Bounds on the addition energy of a 3×3 torus in the Hubbard model

The nine sites have one orbital each, and the 18 bonds are 1–2–3, 4–5–6, 7–8–9, 1–3, 1–4, 1–7, 2–5, 2–8, 3–6, 3–9, 4–6, 4–7, 5–8, 6–9 and 7–9. The Hamiltonian is H = −t Σ hᵢⱼ + U Σ nᵢ↑nᵢ↓, where hᵢⱼ = Σσ (c†ᵢσ cⱼσ + h.c.) hops along a bond. Here t = −1 and U = 8, so energies are in units of |t|.

E(N) is the lowest energy of this finite lattice model with N electrons and any spin. We bound Δ = E(8) + E(6) − 2E(7).

Bounds are rounded outwards (lower ones down, upper ones up, after a tiny safety margin that can shift even round values). Differences and percentages come from the printed numbers.

The one-electron levels are −2 (four times), 1 (four times) and 4, so seven free electrons leave an open shell, with seven in the four orbitals at −2.

energy | N = 6 | N = 7 | N = 8 | second difference
free electrons | −12.000 | −14.000 | −16.000 | 0.000
least interaction energy | 0 | 0 | 0 | 0
best determinant found (upper bounds) | −7.511 | −6.427 | −4.766 | 0.577
Lanczos vector (upper bounds) | −9.030 | −8.387 | −7.190 | 0.554

The Lanczos vectors have spins 0, 1/2 and 0. To prove Δ > 0, lower bounds on E(6) and E(8) must add up to more than 2×(−8.387) = −16.774. For each N we minimize ⟨H⟩ over moments for which ⟨A†B⟩ is a positive semidefinite matrix and ⟨A†(Σnᵢ − N)⟩ = 0, averaging over the 72 permutations of the sites that preserve H, and verify the dual solution in interval arithmetic. For N = 7 every multiplet has a member with total Sᶻ = ½, so that is fixed too. At odd N, operators that lead to an impossible sector are set to annihilate the state. Rung 0 draws A and B from 1, cᵢσ, nᵢ, nᵢ↑nᵢ↓, cᵢ↑cᵢ↓ and the spins Sᵢ, and each later rung adds a family, all together with adjoints, spin-rotated images and i ↔ j.

rung | added | most moments | seconds | E(6) ≥ | E(7) ≥ | E(8) ≥ | Δ ≥ | Δ ≤
0 | – | 23 | 0.2 | −12.001 | −14.001 | −16.001 | −11.228 | 11.782
1 | nᵢ↓cᵢ↑ on the 9 sites | 31 | 0.2 | −10.992 | −10.182 | −9.040 | −3.258 | 4.144
2 | Sᶻᵢcⱼ↑ + S⁻ᵢcⱼ↓ on the 18 bonds | 75 | 0.4 | −9.686 | −9.220 | −8.117 | −1.029 | 2.220
3 | Sᶻᵢcₖ↑ + S⁻ᵢcₖ↓ on the 18 pairs i, k two bonds apart | 145 | 1.0 | −9.505 | −9.085 | −7.775 | −0.506 | 1.950
4 | nᵢcⱼ↑ on the 18 bonds | 226 | 2.9 | −9.486 | −9.044 | −7.698 | −0.410 | 1.868
5 | three-site density matrices, ρ ⪰ 0 on the 42 connected triples | 314 | 3.8 | −9.452 | −9.001 | −7.697 | −0.375 | 1.782
6 | Sᵢ×Sⱼ on the 18 bonds | 318 | 3.6 | −9.452 | −9.001 | −7.697 | −0.375 | 1.782
7 | c†ᵢσ cⱼσ′ and cᵢσ cⱼσ′ on the 18 bonds | 358 | 4.4 | −9.448 | −8.996 | −7.697 | −0.371 | 1.772

No rung decides the sign of Δ, which the trial states put at 0.554. The last brackets on the three energies are 0.418, 0.609 and 0.507 wide, which makes that on Δ 2.143 wide, or 387% of the trial states' |Δ|.

Rung 7 gives these bounds when it is told less about the sector.

rung 7 with | E(6) ≥ | E(7) ≥ | E(8) ≥ | Δ ≥ | Δ ≤
no condition on Sᶻ | −9.448 | −9.075 | −7.697 | −0.371 | 1.930
only ⟨Σnᵢ⟩ = N | −9.449 | −9.075 | −7.697 | −0.372 | 1.930

These are some of the last rung's uncertified moments, with the symmetry-averaged trial states' in brackets.

moment | N = 6 | N = 7 | N = 8
⟨n₁⟩ | 0.667 (0.667) | 0.778 (0.778) | 0.889 (0.889)
Σ⟨nᵢ↑nᵢ↓⟩ | 0.092 (0.127) | 0.215 (0.276) | 0.447 (0.507)

Around other electron numbers, rung 7 gives:

N | E(N) ≥ | E(N) ≤ | Δ ≥ | trial Δ | Δ ≤
3 | −6.001 | −5.999 | – | – | –
4 | −8.001 | −7.999 | 1.086 | 1.548 | 1.552
5 | −8.911 | −8.451 | −0.547 | −0.127 | 0.793
6 | −9.448 | −9.030 | 0.153 | 1.222 | 2.058
7 | −8.996 | −8.387 | −0.371 | 0.554 | 1.772
8 | −7.697 | −7.190 | 0.618 | 1.849 | 2.863
9 | −4.766 | −4.144 | 0.835 | 1.814 | 3.058
10 | 0.244 | 0.716 | 0.597 | 2.183 | 3.127
11 | 6.795 | 7.759 | – | – | –